Lowest level of a nonomino with free, attractive and repulsive walls

· A · ·
B C D E
F G H I

In the union of these 9 unit squares, a particle has the energy ∫|∇ψ|² + ∮αψ², so that ∂ψ/∂n + αψ = 0 on the boundary. Here α = 1 along the left of A and the right of EI; α = −1 along the left of BF, the bottom of FGHI and the right of A; and α = 0 (free, or Neumann) on every other wall. Bound the lowest eigenvalue λ, in the continuum, and decide its sign. Also bound s = ∫ψ² over the walls with α = −1, for the normalized ground state.

Bounds are rounded outwards (lower ones down, upper ones up). Gaps and the bounds on s come from the printed numbers.

A constant ψ gives λ ≤ (1×3 − 1×7)/9 = −4/9. Along a straight run of squares, the energy per unit probability is at least the lowest level of an interval with the same length and end coefficients.

direction | runs | length | α at the ends | level ≥
along x | A | 1 | −1, 1 | −1
along x | BCDE, FGHI | 4 | −1, 1 | −1
along y | ACG | 3 | −1, 0 | −1.0097
along y | BF, DH, EI | 2 | −1, 0 | −1.0665

No square's two runs are cheaper than B's, so slicing gives λ ≥ −2.0665.

From above, try a piecewise bilinear ψ with these corner values:

 ·  0  1  ·  ·
 5  1  1  0  0
 8  3  1  0  0
20  7  3  1  0

Summed over A to I, ∫|∇ψ|² = (4 + 160 + 16 + 6 + 0 + 934 + 112 + 28 + 4)/6 = 632/3 and ∫ψ² = (22 + 730 + 88 + 12 + 0 + 3700 + 496 + 70 + 4)/36 = 2561/18. The integral of ψ² is 1438/3 where α = −1 and 1/3 where α = 1. So λ ≤ −4830/2561 ≤ −1.885.

Hersch's method gives each shared edge its own number p, and adds p∫ψ² over that edge to the energy on one side and −p∫ψ² on the other, which changes nothing in total. Each square then separates into intervals with these Robin coefficients at their ends (α at walls), and λ is at least the lowest square's level. The table gives each interval's two coefficients and its ground state, with rounded constants and coordinates measured within the square, and adds up the exact levels, each rounded down.

square | x ends: ground state | y ends: ground state | level ≥
A | (1, −1): exp(x) | (−0.79, 0): cosh(1.02(1−y)) | −1.0000 − 1.0486 = −2.0486
B | (−1, 1.14): sinh(0.979(1−x) + 1.3) | (−0.82, 0): cosh(1.05(1−y)) | −0.9580 − 1.1010 = −2.0590
C | (−1.14, 0.9): cosh(1.17(1−x) + 1.0) | (−0.82, 0.79): cosh(0.827(1−y) + 1.9) | −1.3666 − 0.6844 = −2.0510
D | (−0.9, 0.97): sinh(0.886(1−x) + 1.5) | (−0.91, 0): cosh(1.12(1−y)) | −0.7856 − 1.2648 = −2.0504
E | (−0.97, 1): sinh(0.965(1−x) + 2.0) | (−0.83, 0): cosh(1.06(1−y)) | −0.9313 − 1.1187 = −2.0500
F | (−1, 1): exp(−x) | (−1, 0.82): cosh(1.03(1−y) + 1.1) | −1.0000 − 1.0595 = −2.0595
G | (−1, 1.01): sinh(0.998(1−x) + 2.6) | (−1, 0.82): cosh(1.03(1−y) + 1.1) | −0.9969 − 1.0595 = −2.0564
H | (−1.01, 1): cosh(1.01(1−x) + 2.6) | (−1, 0.91): cosh(1.01(1−y) + 1.5) | −1.0232 − 1.0290 = −2.0522
I | (−1, 1): exp(−x) | (−1, 0.83): cosh(1.03(1−y) + 1.1) | −1.0000 − 1.0561 = −2.0561

Hence λ ≥ −2.0595, set by F. Subdividing tightens this. Each row below uses the optimal p on its grid for the lower bound, and Rayleigh–Ritz with piecewise biquadratic functions for the upper one. The best trial state's kinetic energy is 1.87. Graded parts grow as 1:3:5:… from both ends.

parts per side | numbers p | functions | lower | upper | gap/kinetic energy | time
1 | 11 | 51 | −2.0588 | −2.0492 | 0.51% | 8 ms
2 equal | 58 | 173 | −2.0555 | −2.0524 | 0.17% | 20 ms
4 graded | 260 | 633 | −2.05392 | −2.05308 | 0.045% | 40 ms
8 graded | 1096 | 2417 | −2.05342 | −2.05319 | 0.012% | 0.1 s
16 graded | 4496 | 9441 | −2.053271 | −2.053216 | 0.0029% | 0.6 s

The attraction pulls λ below zero, which the constant trial state is the first to prove.

If α = −1 is changed to β, the old ground state shows that the new level is at most −2.053216 + (β + 1)s.

β | lower | upper | hence
−1.5 | −4.5199 | −4.5197 | s ≤ 4.94
−1.1 | −2.4657 | −2.4655 | s ≤ 4.13
−0.9 | −1.6807 | −1.6804 | s ≥ 3.72
−0.5 | −0.56351 | −0.56329 | s ≥ 2.97

The best biquadratic trial state has s = 3.92, with 51.3% along the left of BF, 48.6% along the bottom of FGHI and 0.1% along the right of A.